Building a superpotential for a rounded cone, one function at a time

In the continuum in three dimensions, H = −∇² + V(r) (ħ = 1, mass ½), with V(r) = √(1 + r²). Bound the lowest level E with ℓ = 0 and with ℓ = 1 by factorizing H. Errors are relative to the kinetic energy.

Bounds are rounded outwards (lower ones down, upper ones up). Errors come from the printed numbers, unless stated otherwise.

For ℓ = 0 and any φ(r), let A = d/dr − 1/r + φ. On reduced radial functions H = A†A + L, where L = V + φ′ + 2φ/r − φ², so E ≥ inf L (Barta), as A†A ≥ 0. If the solution of Au = 0 has a finite norm and energy, it gives the upper bound ⟨L⟩. Maximizing inf L is a convex problem. Of 32 candidate terms, each step adds the one that does best and can be rounded and proved in interval arithmetic, with near ties going to the shorter formula. A few of the others, picked by rank, are compared with it, using unrounded and uncertified optima. The tables give each step's bounds, L at a few radii, and the time to round and prove the lower bound. Errors are measured from the middle of the node count's interval.

1. Alone, r/(25 + r²) leaves an error of 4.8%. Using r e^(−0.04r²) instead would make it 1.3 times as large, and using r e^(−0.2r) instead would make it 2.4 times as large. With φ = 13.6r/(25 + r²), L = √(1 + r²) + 40.8/(25 + r²) − 212.16r²/(25 + r²)² ≥ 2.63, tightest at r ≈ 0 and 2.2. Here u = r (25 + r²)^(−6.8).
2. Adding r e^(−0.04r²) removes 35% of the error. That gain would be 86% as large with r e^(−2r), 76% with 1/(1 + r) and 69% with 1/r. With φ = 31r/(25 + r²) − 0.6925r e^(−0.04r²), L = √(1 + r²) − 2.0775e^(−0.04r²) + 0.0554r²e^(−0.04r²) − 0.47955625r²e^(−0.08r²) + 93/(25 + r²) + 42.935r²e^(−0.04r²)/(25 + r²) − 1023r²/(25 + r²)² ≥ 2.642, tightest at r ≈ 0 and 2.4. Here u = r (25 + r²)^(−31/2) exp(−8.65625e^(−0.04r²)).
3. Adding r e^(−r²) removes 70% of the error. That gain would be 93% as large with r e^(−2r), 85% with √(1 + r) and 75% with 1/r. With φ = 31.7r/(25 + r²) − 0.732r e^(−0.04r²) + 0.017r e^(−r²), φ′ = −31.7(5 + r)(r − 5)/(25 + r²)² + 0.02928(2r² − 25)e^(−0.04r²) + 0.017(1 − 2r²)e^(−r²) and L ≥ 2.6573, tightest at r ≈ 1.7.
4. Adding r/√(25 + r²) removes 58% of the error. That gain would be 80% as large with r e^(−0.25r²). With φ = 25r/(25 + r²) − 0.584r e^(−0.04r²) + 0.023r e^(−r²) + 0.587r/√(25 + r²), φ′ = −25(5 + r)(r − 5)/(25 + r²)² + 0.02336(2r² − 25)e^(−0.04r²) + 0.023(1 − 2r²)e^(−r²) + 14.675/(25 + r²)^(3/2) and L ≥ 2.6612, tightest at r ≈ 0.98 and 2.3.
5. Adding r e^(−0.25r²) removes 92% of the error. That gain would be 99.5% as large with r/√(4 + r²). With φ = −6r/(25 + r²) + 0.053r e^(−0.04r²) + 0.01433r e^(−r²) + 3.288r/√(25 + r²) + 0.06967r e^(−0.25r²), φ′ = 6(5 + r)(r − 5)/(25 + r²)² + 0.00212(25 − 2r²)e^(−0.04r²) + 0.01433(1 − 2r²)e^(−r²) + 82.2/(25 + r²)^(3/2) + 0.034835(2 − r²)e^(−0.25r²) and L ≥ 2.66378, tightest at r ≈ 0, 1.1 and 2.2.

A validated node count gives 2.664012612 < E < 2.664012613, with a kinetic energy near 0.702.
step | lower | error | upper | error | L(0.3) | L(0.9) | L(1.6) | L(2.4) | L(4) | time
1 | 2.63 | 4.8% | 2.6666 | 0.37% | 2.640 | 2.668 | 2.652 | 2.635 | 3.099 | 30 ms
2 | 2.642 | 3.1% | 2.664064 | 0.0073% | 2.650 | 2.677 | 2.666 | 2.642 | 2.728 | 70 ms
3 | 2.6573 | 0.96% | 2.66418 | 0.024% | 2.6591 | 2.6582 | 2.6574 | 2.6666 | 2.7766 | 0.1 s
4 | 2.6612 | 0.40% | 2.664028 | 0.0022% | 2.6675 | 2.6614 | 2.6638 | 2.6616 | 2.7087 | 0.2 s
5 | 2.66378 | 0.033% | 2.66401330 | 0.000098% | 2.66415 | 2.66395 | 2.66398 | 2.66390 | 2.66622 | 0.3 s

Refitting without one term multiplies the final unrounded error by 1.5 (r/(25 + r²)), 1.1 (r e^(−0.04r²)), 23 (r e^(−r²)), 16 (r/√(25 + r²)) and 12 (r e^(−0.25r²)). At step 4 the dual optimum (uncertified), the lowest-energy distribution that these terms can't rule out, puts probabilities 0.516, 0.481 and 0.003 at r ≈ 0.970, 2.34 and 6.07. Its ⟨r⟩ ≈ 1.64 and ⟨V⟩ ≈ 1.96 compare with the true 1.64 and 1.96.

For ℓ = 1, L = V + φ′ + 4φ/r − φ².

1. Alone, r e^(−0.1r) leaves an error of 1.1%. Using r/(25 + r²) instead would make it 5.9 times as large, and using r e^(−0.04r²) instead would make it 8.9 times as large. With φ = 0.546r e^(−0.1r), L = √(1 + r²) + 2.73e^(−0.1r) − 0.0546r e^(−0.1r) − 0.298116r²e^(−0.2r) ≥ 3.581, tightest at r ≈ 2.3.
2. Adding r e^(−0.04r²) removes 83% of the error. That gain would be 91% as large with r/(25 + r²). With φ = 0.615r e^(−0.1r) − 0.0633r e^(−0.04r²), L = √(1 + r²) + 3.075e^(−0.1r) − 0.0615r e^(−0.1r) − 0.378225r²e^(−0.2r) − 0.3165e^(−0.04r²) + 0.005064r²e^(−0.04r²) + 0.077859r²e^(−0.02r(5 + 2r)) − 0.00400689r²e^(−0.08r²) ≥ 3.5909, tightest at r ≈ 1.5 and 3.1.
3. Adding r/(25 + r²) removes 66% of the error. That gain would be 18% as large with r e^(−0.01r²). With φ = 0.547r e^(−0.1r) − 0.172r e^(−0.04r²) + 4.3097r/(25 + r²), φ′ = 0.0547(10 − r)e^(−0.1r) + 0.00688(2r² − 25)e^(−0.04r²) − 4.3097(5 + r)(r − 5)/(25 + r²)² and L ≥ 3.59222, tightest at r ≈ 1.8 and 3.8.

A validated node count gives 3.59288667 < E < 3.59288668, with a kinetic energy near 1.06.
step | lower | error | upper | error | L(0.7) | L(1.5) | L(2.2) | L(3.1) | L(5) | time
1 | 3.581 | 1.1% | u ∉ L² | – | 3.603 | 3.585 | 3.582 | 3.594 | 3.847 | 30 ms
2 | 3.5909 | 0.19% | u ∉ L² | – | 3.6116 | 3.5910 | 3.5922 | 3.5910 | 3.6500 | 90 ms
3 | 3.59222 | 0.063% | 3.5928885 | 0.00017% | 3.6096 | 3.59239 | 3.59226 | 3.59236 | 3.60180 | 0.2 s

At step 3 the dual optimum (uncertified), the lowest-energy distribution that these terms can't rule out, puts probabilities 0.590, 0.233 and 0.177 at r ≈ 1.87, 2.41 and 3.73. Its ⟨r⟩ ≈ 2.33 and ⟨V⟩ ≈ 2.54 compare with the true 2.31 and 2.54.

These factorizations alone put the excitation energy between 0.92820 and 0.92911.